The ground-state spin of Fe₁₂ as a cubane inside an eight-membered ring

All 12 sites are Fe³⁺ (s = 5/2). H = Σ J Sᵢ·Sⱼ over 26 bonds (model values, cm⁻¹):
J = 50 on 1–12, 2–6, 3–8, 4–10
J = 40 on 1–2, 1–3, 1–4, 2–3, 2–4, 3–4
J = 20 on 5–12, 6–7, 8–9, 10–11
J = 10 on 1–5, 1–6, 2–7, 2–8, 3–9, 3–10, 4–11, 4–12, 5–6, 7–8, 9–10, 11–12
Without diagonalizing, which total spin from 0 to 30 has the least energy E(S)? M is the total Sᶻ.

Bounds are rounded outwards (lower ones down, upper ones up). Differences and the percentage come from the printed bounds.

Lieb–Mattis fails on the loop 1–2–3–1, with its 3 antiferromagnetic bonds. A best collinear state turns 3, 4, 6, 9, 12 down and frustrates 9 bonds, for an energy −4000 + 2×1000 = −2000 and |M| = 5. Others tie with it at |M| = 0. A matrix-product state certifies E(0) ≤ −2502.7. Any sector with a lower bound above that is out.

Split H − 145M into solvable pieces, whose minima add up to a lower bound. S(A) sums the spins on the sites A, and a ⊗ b → c gives the sizes of two spins and of their sum. M′ is a piece's own M:
  25 S₁·S₁₂ − 40M′ is least at 5/2 ⊗ 5/2 → 1: 25×(−7.75) − 40×1 = −233.75; likewise S₂·S₆, S₃·S₈ and S₄·S₁₀
  5 S₁·S(3,12) is least at 5/2 ⊗ 5 → 5/2: 5×(−15) = −75; likewise S₂·S(4,6), S₃·S(1,8) and S₄·S(2,10)
  10 S₆·S(5,7) − 55M′ is least at 5/2 ⊗ 5 → 9/2: 10×(−7) − 55×(9/2) = −317.5; likewise S₈·S(7,9), S₁₀·S(9,11) and S₁₂·S(5,11)
  5 S(1,2,6)² − 15M′ is least at spin 1/2: 5×0.75 − 15×(1/2) = −3.75; likewise S(1,4,12)², S(2,3,8)² and S(3,4,10)²
  5 S(1,5,12)² − 35M′ is least at spin 5/2: 5×8.75 − 35×(5/2) = −43.75; likewise S(2,6,7)², S(3,8,9)² and S(4,10,11)²
  15 S(1,2,3,4)² − 40M′ is least at spin 1: 15×2 − 40×1 = −10
Bonds in several pieces get their full J: 30 + 10 = 40 on 1–2; 30 + 2×5 = 40 on 1–3; 25 + 2×10 + 5 = 50 on 1–12; 2×10 = 20 on 5–12 (and bonds equivalent by symmetry). The pieces' fields total 2×40 + 35 + 2×15 = 145 on 1, 2, 3, 4; 2×55 + 35 = 145 on 5, 7, 9, 11; 55 + 40 + 35 + 15 = 145 on 6, 8, 10, 12. Subtract the squares' s(s+1) terms, 1575. The sum is −4×233.75 − 4×75 − 4×317.5 − 4×3.75 − 4×43.75 − 10 − 1575 = −4280, so at M = S, E(S) ≥ −4280 + 145S. That reaches −2502.7 at S ≈ 12.26, and excludes S ≥ 13.

A moment bound minimizes ⟨H⟩ requiring only ⟨O†O⟩ ≥ 0 for spin polynomials O of a given degree, and that S² acts as S(S+1) in the moments used. Optimality adds two facts about a sector's lowest state: ⟨[H, Sᵢ·Sⱼ×Sₖ]⟩ = 0, and ⟨[O, [H, O]]⟩ ≥ 0 for O = Σ c Sᵢ·Sⱼ. Certified bounds on E(S) (costs are for S = 0), with a dash where one wasn't run:
S | multiplets | degree 1 (18 moments, <0.1 s) ≥ | degree 2 (585, 0.7 s) ≥ | + optimality (585, 1 s) ≥ | trial ≤
0 | 1,949,156 | −2948.9 | −2531.8 | −2527.2 | −2502.7
1 | 5,696,691 | −2949.0 | −2534.4 | −2529.5 | −2498.9
2 | 9,010,561 | −2949.1 | −2537.2 | −2531.9 | −2496.0
3 | 1.2×10⁷ | −2948.3 | −2539.7 | −2533.7 | −2493.0
4 | 1.3×10⁷ | −2945.4 | −2540.2 | −2533.5 | −2491.0
5 | 1.4×10⁷ | −2938.3 | −2535.6 | −2528.4 | −2487.5
6 | 1.5×10⁷ | −2923.8 | −2521.0 | −2513.8 | −2478.3
7 | 1.4×10⁷ | −2898.3 | −2491.7 | – | –
8 | 1.3×10⁷ | −2859.0 | −2445.9 | – | –
9 | 1.1×10⁷ | −2804.8 | −2383.1 | – | –
10 | 9,383,451 | −2735.8 | −2302.7 | – | –
11 | 7,582,366 | −2652.2 | −2204.9 | – | –
12 | 5,891,666 | −2554.5 | −2091.6 | – | –
The spins not listed are already excluded.

Degree 1 removes none; degree 2 removes S = 7 to 12; optimality removes none. E(0) is enclosed to 24.5 cm⁻¹ (0.98% of 2502.7). The bounds don't decide among S = 0 to 6. The trial energy for S = 1 is 3.8 cm⁻¹ above that for 0, and E(1) is enclosed to 30.6.

Uncertified, symmetrized ⟨Sᵢ·Sⱼ⟩ at S = 0 in the last relaxation (trial state in brackets), for one bond of each symmetry class: −0.35 (−0.22) on 1–2, −6.65 (−6.77) on 1–3, 4.66 (4.62) on 1–5, −0.22 (−0.22) on 1–6, −7.59 (−7.56) on 1–12, −4.04 (−3.94) on 5–6, −5.46 (−5.41) on 5–12.